The best order of 6 unequal ions on a ring

6 classical particles move on a circle of radius 1: 3 of kind A (charge q = 1), 2 of kind B (charge q = 2) and 1 of kind C (charge q = 4). A pair at chord distance r adds qq′/r. Find the order in the ground state, and enclose its energy E₀.

Bounds, including the cost of other orders, are rounded outwards (lower ones down, upper ones up), and the closest rival's energy down and its slack up. Percentages come from the printed bounds.

Clusters first. Each pair is best off diametrically opposite, which gives AA 3 × 0.5, AB 6 × 1, AC 3 × 2, BB 1 × 2, BC 2 × 4. So E₀ ≥ 23.5. The sum of a triple's three such pair energies has the minimum (certified as below) AAA 1.732 (×1), AAB 2.859 (×6), AAC 5.032 (×3), ABB 4.569 (×3), ABC 7.859 (×6), BBC 11.437 (×1). Each pair lies in 4 triples, and dividing the total by 4 gives E₀ ≥ 26.57. The 15 clusters of 4, divided by 6, give 29.00. The 6 clusters of 5, divided by 4, give 31.06.

In a fixed cyclic order a pair's angle θ stays between 0 and 2π, and with r = 2 sin(θ/2) its energy has a second derivative of at least (1/8)qq′. Under shifts δ with Σqδ = 0, the pairs' Taylor terms ½ × (1/8)qq′(δ − δ′)² add up to (11/16)Σqδ², as Σq = 11. So trial angles with net torques G (per radian) bound their whole order by E ≥ E_trial − Σ (4/11)G²/q. Take ABABAC at 0, 55, 108, 161, 216, 288 degrees. For each later particle, a row gives the distance, the pair energy and the torque on that particle, each calculated from the angles.
A₁ | 0.923, 2.1657, 2.08 | 1.618, 0.618, 0.225 | 1.973, 1.0139, 0.085 | 1.902, 0.5257, −0.085 | 1.176, 3.4026, −2.342
B₂ | 0.892, 2.2412, 2.248 | 1.597, 2.5043, 0.944 | 1.973, 1.0139, 0.085 | 1.79, 4.4696, −1.114
A₃ | 0.892, 2.2412, 2.248 | 1.618, 0.618, 0.225 | 2, 2, 0
B₄ | 0.923, 2.1657, 2.08 | 1.79, 4.4696, 1.114
A₅ | 1.176, 3.4026, 2.342
particle | G | slack
A₁ | 0.037 | 0.000498
B₂ | −0.083 | 0.00125
A₃ | 0 | 0
B₄ | 0.083 | 0.00125
A₅ | −0.037 | 0.000498
C₆ | 0 | 0
The rows' pair energies sum to 7.7259 + 10.229 + 4.8592 + 6.6353 + 3.4026. The minimum for ABABAC is therefore in [32.8485, 32.8520].

trial for ABABAC | lower | upper | gap/E₀
equal spacing | 30.9 | 33.3 | 7.3%
equilibrium rounded to 5° | 32.69 | 32.88 | 0.58%
equilibrium rounded to 1° | 32.8485 | 32.8520 | 0.011%
equilibrium rounded to 0.1° | 32.8514779 | 32.8514802 | 7.0×10⁻⁶%
Measured from the final upper bound, the cluster bounds leave 28%, 19%, 12% and 5.5%.

The closest rival, AABBAC, taken at 0, 42, 95, 162, 217, 289, has the torques −0.017, 0.019, 0.062, −0.044, −0.022, 0.0005, so it can't go below its energy less its slack, 32.8649 − 0.0015 = 32.8634. Certifying all 6 orders (up to rotation and reflection) at their equilibria, in interval arithmetic, took under 0.01 s.
rank | order | spacings, each to the nearest degree | E, at least
1 | ABABAC | 55, 53, 53, 55, 72, 72 | 32.8514798
2 | AABBAC | 42, 53, 67, 55, 72, 71 | 32.8647
3 | AABABC | 42, 53, 53, 54, 87, 71 | 32.9100
4 | AABACB | 41, 52, 54, 72, 87, 53 | 32.9231
5 | AAABBC | 41, 41, 53, 67, 87, 71 | 32.9480
6 | AAABCB | 40, 40, 53, 87, 87, 53 | 33.002
The first equilibrium's energy is at most 32.8514799. So 32.8514798 ≤ E₀ ≤ 32.8514799, and the ground state is ABABAC. Any inequivalent order costs at least 0.013 more, about 0.040% of E₀.